Shooting with a truncated series for a quadratic-plus-quartic potential on the line

(a) A particle on the line has H = −d²/dx² + V with V = x⁴ + x²/4 (ħ²/2m = 1). E₀ is its lowest energy. Enclose E₀ with a few terms of a Taylor series.
(b) As in (a), with V = x⁴ + 4x².

(a) The ground state has no node, so work among even states. By symmetry all formulas are written for x > 0.

Solve (H − E)Pφ = 0 by a series P = Σcₙxⁿ with c₀ = 1, and cut it off, leaving (H − E)Pφ = Rφ. If P > 0 and R ≥ 0, Barta's inequality gives E₀ ≥ E. If R ≤ 0 up to a first zero of P, then Pφ cut off there is a trial state, and E₀ ≤ E.

With E = 1 and φ = e^(−x²), n(n − 1)cₙ = (4n − 7)cₙ₋₂ − (15/4)cₙ₋₄ + cₙ₋₆. So c₂ = 1/2 and c₄ = (9/2 − 15/4)/12 = 1/16. Stopping there,
  P = x⁴/16 + x²/2 + 1 > 0
  R = x⁸/16 + 17x⁶/64 + 3x⁴/16 ≥ 0
so E₀ ≥ 1.

With E = 5/4 and φ = e^(−3x²/4), n(n − 1)cₙ = (3n − 23/4)cₙ₋₂ − 2cₙ₋₄ + cₙ₋₆. So c₂ = (1/4)/2 = 1/8 and c₄ = (25/32 − 2)/12 = −13/128. Stopping there,
  P(3) = 1 + 9/8 − 1053/128 < 0
  −R = 13x⁸/128 − 21x⁶/64 + 253x⁴/512 = (13/128)x⁴(x² − 21/13)² + 1525x⁴/6656 ≥ 0 up to x = 3
so E₀ ≤ 5/4 = 1.25.

So 1.000 ≤ E₀ ≤ 1.250, a gap of 22% of the zero-point energy. Numerically (uncertified) E₀ ≈ 1.1488. On the same scale the lower bound misses it by 13%, and the upper by 8.8%.

(b) With E = 21/10 and φ = e^(−3x²/2), n(n − 1)cₙ = (6n − 111/10)cₙ₋₂ − 5cₙ₋₄ + cₙ₋₆. So c₂ = (9/10)/2 = 9/20 and c₄ = (1161/200 − 5)/12 = 161/2400. Stopping there,
  P = 161x⁴/2400 + 9x²/20 + 1 > 0
  R = 161x⁸/2400 + 11x⁶/96 + 3363x⁴/8000 ≥ 0
so E₀ ≥ 21/10 = 2.1.

With E = 11/5 and φ = e^(−x²), n(n − 1)cₙ = (4n − 41/5)cₙ₋₂ + cₙ₋₆. So c₂ = (−1/5)/2 = −1/10 and c₄ = (−39/50)/12 = −13/200. Stopping there,
  P(2) = 1 − 2/5 − 26/25 < 0
  −R = 13x⁸/200 + x⁶/10 + 27x⁴/1000 ≥ 0 up to x = 2
so E₀ ≤ 11/5 = 2.2.

So 2.100 ≤ E₀ ≤ 2.200, a gap of 4.6% of the zero-point energy. Numerically (uncertified) E₀ ≈ 2.1588. On the same scale the lower bound misses it by 2.7%, and the upper by 1.9%.